Ground-state bootstrap of a soft mode with three components

On the whole of ℝ³, with ħ = 1, H = ½(p_x² + p_y² + p_z²) + V and
  V = −(x² + y² + z²) + 0.5(x² + y² + z²)² − 0.5(x²y² + x²z² + y²z²) + x.
Bound the ground energy E₀ on both sides.

Bounds, including derived ones, are rounded outwards (lower ones down, upper ones up). Widths, growth factors and percentages come from the printed numbers, and keep two significant digits.

Expanded, V = 0.5x⁴ + 0.5x²y² + 0.5x²z² + 0.5y⁴ + 0.5y²z² + 0.5z⁴ − x² − y² − z² + x. The ground state is invariant under z → −z, y → −y and (y, z) → (z, y). The partial derivatives of V are
  V_x = 2x³ + xy² + xz² − 2x + 1
  V_y = x²y + 2y³ + yz² − 2y
  V_z = x²z + y²z + 2z³ − 2z
Stationarity, ⟨[H, O]⟩ = 0, gives
  O = xp_x: ⟨p_x²⟩ = 2⟨x⁴⟩ + ⟨x²y²⟩ + ⟨x²z²⟩ − 2⟨x²⟩ + ⟨x⟩
  O = yp_y: ⟨p_y²⟩ = ⟨x²y²⟩ + 2⟨y⁴⟩ + ⟨y²z²⟩ − 2⟨y²⟩
  O = p_x: 2⟨x³⟩ + ⟨xy²⟩ + ⟨xz²⟩ − 2⟨x⟩ + 1 = 0
So E₀ = ⟨ε⟩, with ε = 1.5x⁴ + 1.5x²y² + 1.5x²z² + 1.5y⁴ + 1.5y²z² + 1.5z⁴ − 2x² − 2y² − 2z² + 1.5x.

Every state has ⟨O†O⟩ ≥ 0, and the ground state also has ⟨O†[H, O]⟩ ≥ 0, as O cannot lower its energy. For O = ∂_x + W, with a polynomial W, these are ⟨P⟩ ≥ 0 and ⟨N⟩ ≥ 0, where
  P = xV_x + W² − W_x, N = ½V_xx − 2WV_x + 0.5|∇W|², and likewise in the other variables.

From below:
  O = ∂_x + 1.2 + 0.5x − 0.8x² − 0.4y² − 0.4z²: P₁ = 2.64x⁴ + 1.64x²y² + 1.64x²z² + 0.16y⁴ + 0.32y²z² + 0.16z⁴ − 0.8x³ − 0.4xy² − 0.4xz² − 3.67x² − 0.96y² − 0.96z² + 3.8x + 0.94
  O = ∂_y + 0.8y: P₂ = x²y² + 2y⁴ + y²z² − 1.36y² − 0.8
  O = ∂_z + 0.8z: P₃ = x²z² + y²z² + 2z⁴ − 1.36z² − 0.8
  ε − 0.5P₁ − 0.5P₂ − 0.5P₃ = 0.18x⁴ + 0.18x²y² + 0.18x²z² + 0.42y⁴ + 0.34y²z² + 0.42z⁴ + 0.4x³ + 0.2xy² + 0.2xz² − 0.165x² − 0.84y² − 0.84z² − 0.4x + 0.33
This equals −0.36 + vᵀGv, where the positive pivots of G's Gaussian elimination show that it is a sum of squares:
  v = (z², y², x², x, 1), G = [0.42, 0.17, 0.09, 0.1, −0.42; 0.17, 0.42, 0.09, 0.1, −0.42; 0.09, 0.09, 0.18, 0.2, −0.2; 0.1, 0.1, 0.2, 0.235, −0.2; −0.42, −0.42, −0.2, −0.2, 0.69], pivots ≈ 0.42, 0.35, 0.15, 0.013, 0.020
Hence E₀ ≥ −0.36.

From above:
  O = ∂_x + 1.9x: N₄ = −7.6x⁴ − 3.8x²y² − 3.8x²z² + 10.6x² + 0.5y² + 0.5z² − 3.8x + 0.805
  O = ∂_y + 1.6y: N₅ = −3.2x²y² − 6.4y⁴ − 3.2y²z² + 0.5x² + 9.4y² + 0.5z² + 0.28
  O = ∂_z + 1.6z: N₆ = −3.2x²z² − 3.2y²z² − 6.4z⁴ + 0.5x² + 0.5y² + 9.4z² + 0.28
  −ε − 0.3N₄ − 0.3N₅ − 0.3N₆ + 0.5V_x = 0.78x⁴ + 0.6x²y² + 0.6x²z² + 0.42y⁴ + 0.42y²z² + 0.42z⁴ + x³ + 0.5xy² + 0.5xz² − 1.48x² − 1.12y² − 1.12z² − 1.36x + 0.0905
This equals −1.27 + vᵀGv:
  v = (z², y², x², x, 1), G = [0.42, 0.21, 0.3, 0.25, −0.56; 0.21, 0.42, 0.3, 0.25, −0.56; 0.3, 0.3, 0.78, 0.5, −0.93; 0.25, 0.25, 0.5, 0.38, −0.68; −0.56, −0.56, −0.93, −0.68, 1.3605], pivots ≈ 0.42, 0.32, 0.49, 0.043, 0.032
Hence E₀ ≤ 1.27.

Give weight 1 to x, y and z and weight 2 to each momentum. Both conditions, for all O up to a total weight, and stationarity, for products of two such O, form a semidefinite program in the moments. Its least and greatest ⟨H⟩ bound E₀, and its duals are checked exactly. The width between the bounds is relative to the zero-point energy, E₀ − min V ≈ 1.90.

constraints | free moments | lower | upper | width | seconds
⟨V⟩ with position moments only | 9 | −1.6822 | none | — | 0.03
weight 2, without ⟨O†[H, O]⟩ ≥ 0 | 8 | −0.29 | none | — | 0.04
weight 2 (13 operators) | 11 | −0.29 | 1.05 | 0.71 | 0.06
weight 3 (32 operators) | 28 | 0.202 | 0.34 | 0.073 | 0.1
weight 4 (71 operators) | 52 | 0.21756 | 0.2220 | 0.0023 | 0.6
weight 5 (140 operators) | 97 | 0.21773332 | 0.217746 | 6.7×10⁻⁶ | 2
weight 6 (259 operators) | 158 | 0.21773406 | 0.21773418 | 6.3×10⁻⁸ | 22

Trial states give E₀ ≤ 0.237 (Hartree product) and E₀ ≤ 0.21773408 (24 oscillator states a variable). The bootstrap's upper bound passes the first at weight 4.

With constraints left out at weight 4, each bound's distance from the opposite end of the best interval, [0.21773406, 0.21773408], grows by the factor in brackets:

restriction | lower | upper
momenta appear in no product | 0.184 (×190) | 0.98 (×180)
no O above weight 2 mixes variables | 0.174 (×250) | 0.37 (×36)
no O above weight 2 mixes three variables | 0.21753 (×1.2) | 0.2222 (×1.0)
⟨O†O⟩ only to weight 3 | 0.2094 (×48) | 0.265 (×11)
no O of weight 4 acts on y or z | 0.2094 (×48) | 0.311 (×22)

The same constraints bound other means. The further columns are uncertified.

mean of | certified at weight 4 | a loose optimum at weight 2, without ⟨O†[H, O]⟩ ≥ 0 | Hartree product state
x | [−0.6881, −0.6821] | −0.43 | −0.68
x² | [0.7880, 0.7922] | 0.63 | 0.78
y² | [0.4335, 0.4370] | 0.65 | 0.43
x²y² | [0.3118, 0.3154] | 0.41 | 0.33
y²z² | [0.1752, 0.1800] | 0.43 | 0.18
x⁴ | [1.244, 1.256] | 0.72 | 1.21
p_x² | [0.8591, 0.8669] | 0.57 | 0.86

The covariance of x² and y² is in [−0.0344, −0.0261], so they are anticorrelated. A Gaussian with variances 0.27, 0.4 and 0.4, centred at (−0.7, 0, 0), gives E₀ ≤ 0.319, above the best upper bound by 5.3% of the zero-point energy. The harmonic approximation min V + ½Σω, with min V ≈ −1.682 and ω ≈ 0.74, 1.03, 2.50, gives 0.453, which is provably too high.